The monomer–dimer gas on the checkerboard lattice with two types of bond

The infinite checkerboard lattice has sites A and B in each cell (r₁,r₂). With a bare letter meaning cell 0, the bonds of type 1 are the translates of A–A(1,0), A–B, A–B(1,0), A–B(0,−1) and A–B(1,−1); those of type 2 are the translates of B–B(0,1). Dimers cover bonds, no two sharing a site, with activity 2z on type 1 and z on type 2, where z = 1. Bound the pressure p = lim (ln Z)/N per site.

Bounds are rounded outwards (lower ones down, upper ones up). Gaps and percentages come from the printed numbers.

By Heilmann–Lieb the matching polynomial's roots are real, with squares x ≤ 4×10 = 40, as a path continues along bonds of total weight at most 10. So p is the mean of g(x) = ½ ln(1 + x), whose derivatives alternate in sign. By Godsil, ⟨xᵏ⟩ counts closed walks of length 2k on the tree of self-avoiding paths, each outward step weighted by its activity over z.

From A, the paths of 1, 2, … steps weigh 12, 104, 880, 7312, 59888, and the closed walks of 2, 4, … steps 12, 12² + 2×2×10 + 4×2×8 = 248, 12³ + 2×12×104 + 2×2×10² + 4×2×8² + 880 = 6016, then 157856 and 4341216.
From B, the paths of 1, 2, … steps weigh 10, 98, 818, 6754, 55698, and the closed walks of 2, 4, … steps 10, 10² + 4×2×10 + 2×9 = 198, 10³ + 2×10×98 + 4×2×10² + 2×9² + 818 = 4740, then 123782 and 3397676.
With four rings of 3 bonds per cell, of total weight 24, the mean first departs from that on the tree of all non-reversing paths at k = 3: 5450 − 6×24/2 = 5378.

For k = 0, 1, …, the moments mₖ = ⟨xᵏ⟩ begin 1, 11, 223, 5378, 140819, 3869446, 109756654, 3184072644. The means of (40 − x)xᵏ begin 29, 217, 3542, 74301, 1763314, 45021186.

A Gauss, Radau or Lobatto rule replaces the spectrum by a few weighted nodes with the same moments up to order K, fixing none, one or both ends of x's range as nodes. The others are the roots of a polynomial that is orthogonal under the weight which vanishes at those ends. The rule integrates a Hermite interpolant of g, whose remainder has one sign, so rules with a node at 0 give lower bounds and the others upper bounds.
K = 1: Lobatto gives (29/40) g(0) + (11/40) g(40), so p ≥ 0.510.
   Gauss gives g(11), so p ≤ 1.243.
K = 2: Radau gives (102/223) g(0) + (121/223) g(223/11), so p ≥ 0.829.
   Radau gives (841/943) g(217/29) + (102/943) g(40) ≈ 0.9534 + 0.2008, so p ≤ 1.155.
K = 3: Lobatto gives 0.3926 g(0) + 0.5615 g(506/31) + 0.04588 g(40) ≈ 0 + 0.8007 + 0.0852, so p ≥ 0.885.
   Gauss, from the roots of 34x² − 975x + 3143, gives 0.6569 g(3.701) + 0.34308 g(24.975) ≈ 0.5084 + 0.5587, so p ≤ 1.068.
K = 4: Radau, from the roots of 9429x² − 349715x + 2479753, gives 0.2966 g(0) + 0.4653 g(9.550) + 0.2381 g(27.54) ≈ 0 + 0.548 + 0.399, so p ≥ 0.947.
   Radau, from the roots of 55629x² − 1386115x + 3577553, gives 0.5952 g(2.924) + 0.38500 g(21.993) + 0.01981 g(40) ≈ 0.407 + 0.604 + 0.037, so p ≤ 1.048.
K = 5: Lobatto, from the roots of x² − 33.393x + 202.66, gives 0.2680 g(0) + 0.4432 g(7.972) + 0.2802 g(25.42) + 0.008599 g(40) ≈ 0 + 0.4862 + 0.4587 + 0.0160, so p ≥ 0.960.
   Gauss, from the roots of 735555x³ − 33497079x² + 371694110x − 574601383, gives 0.4806 g(1.838) + 0.3448 g(14.61) + 0.1746 g(29.09) ≈ 0.251 + 0.474 + 0.297, so p ≤ 1.022.

Gaps are relative to the last row's midpoint, p ≈ 0.996, and K = 9 is skipped.
K | p ≥ | p ≤ | gap/p
6 | 0.978 | 1.016 | 3.8%
7 | 0.983 | 1.007 | 2.4%
8 | 0.989 | 1.004 | 1.5%
10 | 0.9934 | 0.9994 | 0.60%
11 | 0.9940 | 0.9979 | 0.39%
These rules and 11 exact moments took 2 s. The Mayer series begins 11/2 − 223/4 + 2689/3 − 140819/8 ≈ −16756, with growing terms. At K = 8, knowing only x ≤ 80 gives p ≤ 1.006, and having no ceiling p ≤ 1.007, which multiply the gap by 1.1 and 1.2.

The covered share of the sites is ρ = ⟨zx/(1 + zx)⟩. Its derivatives in x alternate too, and the rules without the top node are Padé approximants. These are the first few.
ρ ≤ 11z/(1 + 11z) ≤ 0.9167
ρ ≥ 121z/(11 + 223z) ≥ 0.5170
ρ ≤ (374z + 3143z²)/(34 + 975z + 3143z²) ≤ 0.8471
ρ ≥ (103719z + 1744198z²)/(9429 + 349715z + 2479753z²) ≥ 0.6509
K = 11 gives 0.740 ≤ ρ ≤ 0.757. The Bethe approximation, which ignores rings, gives p ≈ 1.0003, and that lies 0.24% of p above the upper bound.